Eight pairs in 16 uncorrelated levels, with repulsive pairing

A grain has 16 twofold levels at ε₁, …, ε₁₆ = 0, 0.6, 1.3, 2, 2.6, 3.4, 3.8, 5.7, 6.8, 8.8, 9.9, 10.6, 11.5, 12.2, 14.8, 15. With b_i† creating a pair in level i and n_i = b_i†b_i = 0 or 1, H = Σ 2ε_i n_i − Σ G_ij b_i†b_j, where G_ij = −0.5 for all i and j. Bound the lowest energy E of 16 electrons that are all paired (12,870 states).

After allowing for any numerical error, bounds are rounded outwards (lower ones down, upper ones up). Gaps come from the printed numbers.

The best single filling of eight levels gives E ≤ 38.8 + 4 = 42.8. Second-order perturbation theory lowers that by 0.5²/2.2 + 0.5²/6 + 0.5²/6.2 + 0.5²/6.8 + … (64 terms) ≈ 1.139, to 41.661, which the bounds below show to be under E. ⟨H⟩ is linear in the positive matrix P_ij = ⟨b_i†b_j⟩ of trace 8, and a single pair's energies are ≥ 0.21, 1.46, 2.89, 4.30, …, so E ≥ 8·0.21 = 1.68. Yang's cap of 8·9/16 = 9/2 on P's eigenvalues gives E ≥ (9/2)·0.21 + (7/2)·1.46 ≥ 6.05.

Projected BCS gives E ≤ 42.0757 and diagonalization gives E ≤ 42.0495, a gain of 0.7505 on the single filling, and gaps are shares of that. Minimizing ⟨H⟩ under more and more conditions that every state obeys (⪰ 0 marks a Gram matrix) gives lower bounds:
(1) P ⪰ 0, ⟨n_i⟩ ≤ 1 and Σ⟨n_i⟩ = 8 (136 moments, 30 ms): E ≥ 38.7999, gap 433%. This optimum has |P(1,2)| = 0.20, above √((1 − ⟨n₁⟩)(1 − ⟨n₂⟩)) = √((1 − 1.00)(1 − 1.00)), which (2) forbids.
(2) Holes, ⟨b_i b_j†⟩ ⪰ 0 (136 moments, 30 ms): E ≥ 42.0453, gap 0.56%.
(3) Positive density matrices for all 120 sets of two levels (256 moments, 0.3 s): E ≥ 42.0453, no gain to these digits.
(4) ⟨n_i n_j⟩ ⪰ 0 and Σ_j ⟨n_i n_j⟩ = 8⟨n_i⟩ (256 moments, 0.4 s): E ≥ 42.0453, no gain to these digits. This optimum violates (5), with the eigenvalue −0.0037 at k = 8.
(5) The 32 matrices ⟨m b_i†b_j + (1 − m) b_j b_i†⟩ ⪰ 0, with m = n_k or 1 − n_k and i, j ≠ k (256 moments, 0.6 s): E ≥ 42.0453, no gain to these digits.
(6) Both halves of (5) separately, with Σ_(k≠i,j) ⟨n_k b_i†b_j⟩ = 7 P_ij for i ≠ j (1,936 moments, 5 s): E ≥ 42.0469, gap 0.35%.
At (5), dropping (2) gives 42.0113, (3) gives 42.0453 and (4) gives 42.0453.

Some of the moments at some of these optima (uncertified), beside the trial states':
optimum | (1) | (2) | (4) | projected BCS | diagonalization
⟨n₁⟩ | 1.00 | 1.00 | 1.00 | 1.00 | 1.00
⟨n₅⟩ | 1.00 | 1.00 | 1.00 | 1.00 | 1.00
⟨n₆⟩ | 1.00 | 0.99 | 0.99 | 0.99 | 0.99
⟨n₇⟩ | 1.00 | 0.99 | 0.99 | 0.99 | 0.99
⟨n₈⟩ | 1.00 | 0.98 | 0.98 | 0.99 | 0.98
⟨n₉⟩ | 0.00 | 0.02 | 0.02 | 0.01 | 0.02
⟨n₁₀⟩ | 0.00 | 0.01 | 0.01 | 0.01 | 0.01
⟨n₁₁⟩ | 0.00 | 0.01 | 0.01 | 0.005 | 0.01
⟨n₁₂⟩ | 0.00 | 0.004 | 0.004 | 0.004 | 0.004
⟨n₁₆⟩ | 0.00 | 0.002 | 0.002 | 0.002 | 0.002
P(8,1) | −0.15 | 0.01 | 0.01 | 0.01 | 0.01
P(8,7) | −0.13 | 0.01 | 0.01 | 0.01 | 0.01
P(8,9) | 0.00 | −0.13 | −0.13 | −0.06 | −0.13
P(8,10) | 0.00 | −0.05 | −0.05 | −0.04 | −0.05
P(8,16) | 0.00 | −0.02 | −0.02 | −0.02 | −0.02
P's top eigenvalue | 1.20 | 1.07 | 1.07 | 1.06 | 1.07

So E is 42.0469 to 42.0495, with the lower bound from step (6), whose own certificate isn't printed. Other sectors are bounded by separate runs of step (6) and of the trial states. With levels 8 and 9 blocked by single electrons (energy 5.7 + 6.8) and seven pairs in the rest, the total is 42.8941 to 42.8953. Breaking that pair changes the energy by 0.8446 to 0.8484, against 1.1 without interaction. With levels 7 and 9 blocked by single electrons (energy 3.8 + 6.8) and seven pairs in the rest, the total is 44.7701 to 44.7717. Breaking that pair changes the energy by 2.7206 to 2.7248, against 3 without interaction.